A sum of squares for a Heisenberg magnet on a graph of six sites and nine bonds

Site i has spin sᵢ and spin vector Sᵢ (ħ = 1). Enclose the lowest eigenvalue E₀ of
  (a) H = S₁·S₂ + 2S₂·S₃ + 2S₂·S₄ + 2S₂·S₅ + S₃·S₄ + S₃·S₅ + S₄·S₅ + S₄·S₆ + S₅·S₆, with all spins 1/2
  (b) H = S₁·S₂ + S₂·S₃ + S₂·S₄ + S₂·S₅ + S₃·S₄ + S₃·S₅ + S₄·S₅ + S₄·S₆ + S₅·S₆, with all spins 1/2

Bounds are rounded outwards (lower ones down, upper ones up). Percentages come from the rounded numbers as printed.

(a) The aim is to write the energy as a constant plus squares A†A, whose means cannot be negative. Write [i j] for 4Sᵢ·Sⱼ. For spins ½, [i j]² = 3 − 2[i j] and [i j][j k] + [j k][i j] = 2[i k]. H is unchanged by the site permutation (4 5). Average the ground state over the group that this generates, and write ≃ between operators that then have equal means. Let K = 4H ≃ [1 2] + 2[2 3] + 4[2 4] + 2[3 4] + [4 5] + 2[4 6], and take
  A₁ = 4 + [2 3] + [2 4] + [3 4] + [4 6]
    A₁² = 28 + 8[2 3] + 8[2 4] + 8[3 4] + 6[4 6] + 2[2 3][4 6] + 2[2 6] + 2[3 6]
  A₂ = 11 + 2[1 2] + 2[2 3] + 3[2 4] + 4[2 5] + 3[2 6]
    A₂² = 247 + 36[1 2] + 36[2 3] + 48[2 4] + 56[2 5] + 48[2 6] + 8[1 3] + 12[1 4] + 16[1 5] + 12[1 6] + 12[3 4] + 16[3 5] + 12[3 6] + 24[4 5] + 18[4 6] + 24[5 6] ≃ 247 + 36[1 2] + 36[2 3] + 104[2 4] + 48[2 6] + 8[1 3] + 28[1 4] + 12[1 6] + 28[3 4] + 12[3 6] + 24[4 5] + 42[4 6]
  A₃ = 3[2 3] − 8[2 6] − 5[3 6] − 3[4 6] − 2[5 6]
    A₃² = 333 + 62[2 3] − 98[3 6] − 158[2 6] − 18[2 3][4 6] − 12[2 3][5 6] + 48[2 4] + 32[2 5] + 30[3 4] + 20[3 5] − 18[4 6] + 12[4 5] − 8[5 6] ≃ 333 + 62[2 3] − 98[3 6] − 158[2 6] − 30[2 3][4 6] + 80[2 4] + 50[3 4] − 26[4 6] + 12[4 5]
  A₄ = 2 − 3[1 3] − 5[1 4] − 5[1 5] − 4[1 6]
    A₄² = 229 − 30[1 3] − 70[1 4] − 70[1 5] − 48[1 6] + 30[3 4] + 30[3 5] + 24[3 6] + 50[4 5] + 40[4 6] + 40[5 6] ≃ 229 − 30[1 3] − 140[1 4] − 48[1 6] + 60[3 4] + 24[3 6] + 50[4 5] + 80[4 6]
Let W = 15A₁² + 5A₂² + A₃² + A₄², and compare it with the energy term by term:
operator | coefficient in W | in 180K
[1 2] | 5·36 = 180 | 180
[2 3] | 15·8 + 5·36 + 62 = 362 | 360
[2 4] | 15·8 + 5·104 + 80 = 720 | 720
[3 4] | 15·8 + 5·28 + 50 + 60 = 370 | 360
[4 5] | 5·24 + 12 + 50 = 182 | 180
[4 6] | 15·6 + 5·42 − 26 + 80 = 354 | 360
[2 3][4 6] | 15·2 − 30 = 0 | 0
[2 6] | 15·2 + 5·48 − 158 = 112 | 0
[3 6] | 15·2 + 5·12 − 98 + 24 = 16 | 0
[1 3] | 5·8 − 30 = 10 | 0
[1 4] | 5·28 − 140 = 0 | 0
[1 6] | 5·12 − 48 = 12 | 0
1 | 15·28 + 5·247 + 333 + 229 = 2217 | 0
So 180K ≃ W − 2217 − 2[2 3] − 10[3 4] − 2[4 5] + 6[4 6] − 112[2 6] − 16[3 6] − 10[1 3] − 12[1 6]. As ⟨W⟩ ≥ 0 and each bracket is −3 or 1, 4E₀ ≥ (−2217 − 2 − 10 − 2 − 18 − 112 − 16 − 10 − 12)/180 = −2399/180 ≥ −13.3278.

For an upper bound, take the state with
  S₁ + S₄ + S₅ (spin 3/2) and S₂ + S₃ + S₆ (spin 3/2) coupled to spin 0, with scalar product −15/4
In a group of sites at its largest spin p, Sᵢ acts as sᵢ/p times the group's spin, and an inner bond gives sᵢsⱼ. This gives ⟨H⟩ = −5/12 + 2·(1/4) + 2·(−5/12) + 2·(−5/12) − 5/12 − 5/12 + 1/4 − 5/12 − 5/12 = −3.

Hence −3.3320 ≤ E₀ ≤ −3, a gap of 11% of the trial energy's depth below the spectrum's mean (at 0). Numerically (uncertified) E₀ ≈ −3.0000, so the lower bound has all of the slack.

(b) Average as before. Let K = 4H ≃ [1 2] + [2 3] + 2[2 4] + 2[3 4] + [4 5] + 2[4 6], and take
  A₁ = 11 + 3[1 2] + 3[2 3] + 4[2 4] + 4[2 5] + 4[2 6]
    A₁² = 319 + 48[1 2] + 48[2 3] + 56[2 4] + 56[2 5] + 56[2 6] + 18[1 3] + 24[1 4] + 24[1 5] + 24[1 6] + 24[3 4] + 24[3 5] + 24[3 6] + 32[4 5] + 32[4 6] + 32[5 6] ≃ 319 + 48[1 2] + 48[2 3] + 112[2 4] + 56[2 6] + 18[1 3] + 48[1 4] + 24[1 6] + 48[3 4] + 24[3 6] + 32[4 5] + 64[4 6]
  A₂ = 3 + [2 3] − 2[2 6] − 3[3 6]
    A₂² = 51 + 16[2 3] − 26[2 6] − 40[3 6]
  A₃ = 3[1 3] + 3[1 4] + 3[1 5] + 2[1 6]
    A₃² = 93 − 18[1 3] + 18[3 4] + 18[3 5] + 12[3 6] − 18[1 4] + 18[4 5] + 12[4 6] − 18[1 5] + 12[5 6] − 8[1 6] ≃ 93 − 18[1 3] + 36[3 4] + 12[3 6] − 36[1 4] + 18[4 5] + 24[4 6] − 8[1 6]
  A₄ = 2[1 6] + 3[2 6]
    A₄² = 39 − 8[1 6] + 12[1 2] − 18[2 6]
  A₅ = 7 + [2 5] + 2[3 5] + 2[4 5] + 2[5 6]
    A₅² = 88 + 12[2 5] + 20[3 5] + 20[4 5] + 20[5 6] + 4[2 3] + 4[2 4] + 4[2 6] + 8[3 4] + 8[3 6] + 8[4 6] ≃ 88 + 16[2 4] + 28[3 4] + 20[4 5] + 28[4 6] + 4[2 3] + 4[2 6] + 8[3 6]
Let W = A₁² + A₂² + A₃² + 2A₄² + 2A₅²:
operator | in W | in 72K
[1 2] | 48 + 2·12 = 72 | 72
[2 3] | 48 + 16 + 2·4 = 72 | 72
[2 4] | 112 + 2·16 = 144 | 144
[3 4] | 48 + 36 + 2·28 = 140 | 144
[4 5] | 32 + 18 + 2·20 = 90 | 72
[4 6] | 64 + 24 + 2·28 = 144 | 144
[2 6] | 56 − 26 + 2·(−18) + 2·4 = 2 | 0
[1 3] | 18 − 18 = 0 | 0
[1 4] | 48 − 36 = 12 | 0
[1 6] | 24 − 8 + 2·(−8) = 0 | 0
[3 6] | 24 − 40 + 12 + 2·8 = 12 | 0
1 | 319 + 51 + 93 + 2·39 + 2·88 = 717 | 0
So 72K ≃ W − 717 + 4[3 4] − 18[4 5] − 2[2 6] − 12[1 4] − 12[3 6]. Thus 4E₀ ≥ (−717 − 12 − 18 − 2 − 12 − 12)/72 = −773/72 ≥ −10.7362.

For an upper bound, take 2a + 2b − c, where a = (1,2)(3,4)(5,6), b = (1,2)(3,5)(4,6), c = (1,6)(2,4)(3,5) are products of singlets (↑↓ − ↓↑)/√2. Between two of them, Sᵢ·Sⱼ is −3/4 or 3/4 times the overlap if their bonds link i to j in an odd or even number of steps, and otherwise 0. So
  ⟨a|H|a⟩ = (3/4)(−1 − 1 − 1) = −9/4
  ⟨a|b⟩ = 1/2, ⟨a|H|b⟩ = (3/8)(−1 − 1 − 1 + 1 − 1 − 1) = −3/2
  ⟨a|c⟩ = −1/4, ⟨a|H|c⟩ = (−3/16)(−1 + 1 − 1 − 1 − 1 − 1 + 1 − 1 − 1) = 15/16
  ⟨b|H|b⟩ = (3/4)(−1 − 1 − 1) = −9/4
  ⟨b|c⟩ = −1/2, ⟨b|H|c⟩ = (−3/8)(−1 − 1 − 1 − 1) = 3/2
  ⟨c|H|c⟩ = (3/4)(−1 − 1) = −3/2
and ⟨H⟩ = [4·(−9/4) + 8·(−3/2) − 4·(15/16) + 4·(−9/4) − 4·(3/2) − 3/2]/[4 + 8·(1/2) − 4·(−1/4) + 4 − 4·(−1/2) + 1] = −165/64 ≤ −2.5781.

Hence −2.6841 ≤ E₀ ≤ −2.5781, a gap of 4.1% of the trial energy's depth below the spectrum's mean (at 0). Numerically E₀ ≈ −2.6046, so the lower bound has 75% of the slack.